Building the Kantorovich potential of six electrons on 11 sites of a Lieb lattice

A finite lattice model has six electrons, at most one per site. The sites are A (2,0), B (3,0), C (4,0), D (5,0), E (2,1), F (0,2), G (1,2), H (2,2), J (3,2), K (4,2), L (5,2):

      A B C D
      E
  F G H J K L

The Coulomb pair energy 60/r is rounded to w = 60, 42, 30, 27, 21, 20, 19, 17, 15, 13, 12, 11 at squared distances r² = 1, 2, 4, 5, 8, 9, 10, 13, 16, 20, 25, 29. The mean occupations are ρ = A 0.4, B 0.6, C 0.95, D 0.95, E 0.4, F 0.35, G 0.35, H 0.4, J 0.45, K 0.55, L 0.6. A plan is a mixture of configurations (lists of occupied sites) with these means, and V is the least mean repulsion of any plan. No quantum state with these occupations has less.

The pair energies are
   B  C  D  E  F  G  H  J  K  L
A 60 30 20 60 21 27 30 27 21 17
B    60 30 42 17 21 27 30 27 21
C       60 27 13 17 21 27 30 27
D          19 11 13 17 21 27 30
E             27 42 60 42 27 19
F                60 30 20 15 12
G                   60 30 20 15
H                      60 30 20
J                         60 30
K                            60

Given any potential u on the sites, call a configuration's repulsion minus its sum of u its net energy. If c is the lowest of the 462 net energies, averaging gives V ≥ c + Σ u_i ρ_i. Start from the Fermi–Amaldi potential, 5/6 of Σ_{j≠i} w_ij ρ_j, rounded: u = A 142, B 159, C 150, D 123, E 155, F 91, G 123, H 146, J 153, K 147, L 121. The lowest is BDEFJL, with c = 371 − 159 − 123 − 155 − 91 − 153 − 121 = −431, so V ≥ −431 + 829.15 = 398.15.

If every lowest configuration has at most k electrons in a set S, but ρ(S) > k, raising u on S by δ gains δ(ρ(S) − k), until a fuller configuration ties. Each step scans many sets for an S with a large gain. It lists the configurations that are lowest, then one that ties with them soonest and its present net energy.
1. S = BCD has ρ = 2.5 but gets 2 from BDEFJL. BCDFHK has 3 there, at 415 − 159 − 150 − 123 − 91 − 146 − 147 = −401, so δ = 30. Now u = (142, 189, 180, 153, 155, 91, 123, 146, 153, 147, 121), c = −491, V ≥ 413.15.
2. S = ABCDEHJKL has ρ = 5.3 but gets 5 from BCDFHK, BDEFJL. ABCDHK has 6 there, at 490 − 142 − 189 − 180 − 153 − 146 − 147 = −467, so δ = 24. Now u = (166, 213, 204, 177, 179, 91, 123, 170, 177, 171, 145), c = −611, V ≥ 420.35.
3. S = ACEFGKL has ρ = 3.6 but gets 3 from ABCDHK, BCDFHK, BDEFJL. BCDEGK has 4 there, at 462 − 213 − 204 − 177 − 179 − 123 − 171 = −605, so δ = 6. Now u = (172, 213, 210, 177, 185, 97, 129, 170, 177, 177, 151), c = −629, V ≥ 423.95.
4. S = ACFGL has ρ = 2.65 but gets 2 from ABCDHK, BCDEGK, BCDFHK, BDEFJL. ABDGJL has 3 there, at 392 − 172 − 213 − 177 − 129 − 177 − 151 = −627, so δ = 2. Now u = (174, 213, 212, 177, 185, 99, 131, 170, 177, 177, 153), c = −633, V ≥ 425.25.
5. S = CKL has ρ = 2.1 but gets at most 2 from ABCDHK, ABDGJL, ACDFHK, ACDGJL, BCDEGK, BCDFHK, BDEFJL. ACDHKL has 3 there, at 440 − 174 − 212 − 177 − 170 − 177 − 153 = −623, so δ = 10. Now u = (174, 213, 222, 177, 185, 99, 131, 170, 177, 187, 163), c = −653, V ≥ 426.25.
6. S = EFGHJKL has ρ = 3.1 but gets at most 3 from ABCDHK, ACDFHK, ACDGJL, ACDHKL, BCDEGK, BCDFHK. BCEGKL has 4 there, at 455 − 213 − 222 − 185 − 131 − 187 − 163 = −646, so δ = 7. Now u = (174, 213, 222, 177, 192, 106, 138, 177, 184, 194, 170), c = −674, V ≥ 426.95.
7. S = DEFL has ρ = 2.3 but gets 2 from ACDFHK, ACDGJL, ACDHKL, BCDEGK, BCDFHK, BCEGKL. BCDEJL has 3 there, at 485 − 213 − 222 − 177 − 192 − 184 − 170 = −673, so δ = 1. Now u = (174, 213, 222, 178, 193, 107, 138, 177, 184, 194, 171), c = −676, V ≥ 427.25.
8. S = DEFGHL has ρ = 3.05 but gets 3 from ACDFHK, ACDGJL, ACDHKL, BCDEGK, BCDEJL, BCDFHK, BCEFJL, BCEFKL, BCEGKL. BDEFJL has 4 there, at 371 − 213 − 178 − 193 − 107 − 184 − 171 = −675, so δ = 1. Now u = (174, 213, 222, 179, 194, 108, 139, 178, 184, 194, 172), c = −679, V ≥ 427.3.

The lowest configurations can now be mixed into ρ, and such a plan attains the bound:
probability | configuration | repulsion | sum of u
0.2 | ACDGJL | 391 | 1070
0.2 | BCDEJL | 485 | 1164
0.2 | BCDFHK | 415 | 1094
0.1 | ACDFHK | 376 | 1055
0.1 | ACDHKL | 440 | 1119
0.1 | BCDEGK | 462 | 1141
0.05 | BCEGKL | 455 | 1134
0.05 | BDEFJL | 371 | 1050
Hence V = 0.2·391 + 0.2·485 + 0.2·415 + 0.1·376 + 0.1·440 + 0.1·462 + 0.05·455 + 0.05·371 = 427.3, which is 70.51 below the mean field, Σ_{i<j} w_ij ρ_i ρ_j = 497.81. Relative to that 70.51, the gap was 41% initially, 9.9% after step 2, 2.9% after step 4, 0.50% after step 6 and 0.071% after step 7.